The ground-state spin of Mn₁₁ as a pair of 5-rings joined through a linking site

All 11 sites are Mn²⁺ (s = 5/2). H = Σ J Sᵢ·Sⱼ over 12 bonds (model values, cm⁻¹):
J = 4 on 1–2, 1–5, 2–3, 4–5, 6–7, 6–10, 7–8, 9–10
J = 3 on 1–11, 3–4, 6–11, 8–9
Without diagonalizing, which total spin from 1/2 to 55/2 has the least energy E(S)? M is the total Sᶻ.

Bounds are rounded outwards (lower ones down, upper ones up). Differences and the percentage come from the printed bounds.

Lieb–Mattis fails on the loop 1–2–3–4–5–1, with its 5 antiferromagnetic bonds. A best collinear state turns 2, 5, 7, 10, 11 down and frustrates 3–4, 8–9, for an energy −275 + 2×37.5 = −200 and |M| = 5/2. A matrix-product state certifies E(3/2) ≤ −273.65. Any sector with a lower bound above that is out.

Split H − 20M into solvable pieces, whose minima add up to a lower bound. S(A) sums the spins on the sites A, and a ⊗ b → c gives the sizes of two spins and of their sum. M′ is a piece's own M:
  2.5 S₁·S₂ − 5M′ is least at 5/2 ⊗ 5/2 → 1: 2.5×(−7.75) − 5×1 = −24.375; likewise S₁·S₅, S₆·S₇ and S₆·S₁₀
  S₁·S₁₁ − 3M′ is least at 5/2 ⊗ 5/2 → 2: −5.75 − 3×2 = −11.75; likewise S₆·S₁₁
  4 S₂·S₃ − 11.5M′ is least at 5/2 ⊗ 5/2 → 2: 4×(−5.75) − 11.5×2 = −46; likewise S₄·S₅, S₇·S₈ and S₉·S₁₀
  3 S₃·S₄ − 8.5M′ is least at 5/2 ⊗ 5/2 → 2: 3×(−5.75) − 8.5×2 = −34.25; likewise S₈·S₉
  0.5 S₁·S(2,5) is least at 5/2 ⊗ 5 → 5/2: 0.5×(−15) = −7.5; likewise S₆·S(7,10)
  S₁·S(2,11) − 3.5M′ is least at 5/2 ⊗ 5 → 5/2: −15 − 3.5×(5/2) = −23.75; likewise S₁·S(5,11), S₆·S(7,11) and S₆·S(10,11)
Bonds in several pieces get their full J: 2.5 + 1 + 0.5 = 4 on 1–2; 3×1 = 3 on 1–11 (and bonds equivalent by symmetry). The pieces' fields total 2×5 + 2×3.5 + 3 = 20 on 1, 6; 11.5 + 5 + 3.5 = 20 on 2, 5, 7, 10; 11.5 + 8.5 = 20 on 3, 4, 8, 9; 4×3.5 + 2×3 = 20 on 11. The sum is −4×24.375 − 2×11.75 − 4×46 − 2×34.25 − 2×7.5 − 4×23.75 = −483.5, so at M = S, E(S) ≥ −483.5 + 20S. That reaches −273.65 at S ≈ 10.49, and excludes S ≥ 21/2.

A moment bound minimizes ⟨H⟩ requiring only ⟨O†O⟩ ≥ 0 for spin polynomials O of a given degree (at degree 3, scalars and vectors on connected sites), and that S² acts as S(S+1) in the moments used. Optimality adds two facts about a sector's lowest state: ⟨[H, Sᵢ·Sⱼ×Sₖ]⟩ = 0, and ⟨[O, [H, O]]⟩ ≥ 0 for O = Σ c Sᵢ·Sⱼ. Certified bounds on E(S) (costs are for S = 3/2), with a dash where one wasn't run:
S | multiplets | degree 1 (15 moments, <0.1 s) ≥ | degree 2 (298, 0.2 s) ≥ | + optimality (298, 0.3 s) ≥ | + degree 3 (668, 0.8 s) ≥ | trial ≤
1/2 | 727,650 | −320.47 | −274.49 | −274.12 | −273.01 | −271.42
3/2 | 1,394,855 | −322.38 | −275.29 | −274.92 | −273.92 | −273.65
5/2 | 1,949,156 | −321.89 | −273.99 | −273.59 | −272.58 | −271.01
7/2 | 2,352,680 | −319.27 | −270.68 | – | – | –
9/2 | 2,586,220 | −314.60 | −265.47 | – | – | –
11/2 | 2,650,165 | −307.96 | −258.50 | – | – | –
13/2 | 2,562,406 | −299.63 | −250.05 | – | – | –
15/2 | 2,353,890 | −290.01 | −240.19 | – | – | –
17/2 | 2,062,830 | −279.11 | −228.97 | – | – | –
19/2 | 1,728,705 | −266.91 | – | – | – | –
21/2 | 1,387,100 | −253.42 | −202.43 | – | – | –
The spins not listed are already excluded.

Degree 1 removes S = 19/2; degree 2 removes S = 7/2 to 17/2; optimality removes S = 5/2; degree 3 removes S = 1/2. E(3/2) is enclosed to 0.27 cm⁻¹ (0.099% of 273.65). So the ground state has S = 3/2, and not the collinear 5/2. The lowest level of another spin lies between −273.01 + 273.65 = 0.64 and −271.42 + 273.92 = 2.5 cm⁻¹ higher.

Uncertified mean ⟨Sᶻᵢ⟩ at M = S = 3/2 in the last relaxation (trial state in brackets): −1.39 (−1.42) on {1,6}, 1.18 (1.21) on {2,5,7,10}, −0.53 (−0.55) on {3,4,8,9}, 1.67 (1.70) on {11}. Over all sites they add up to M, apart from rounding.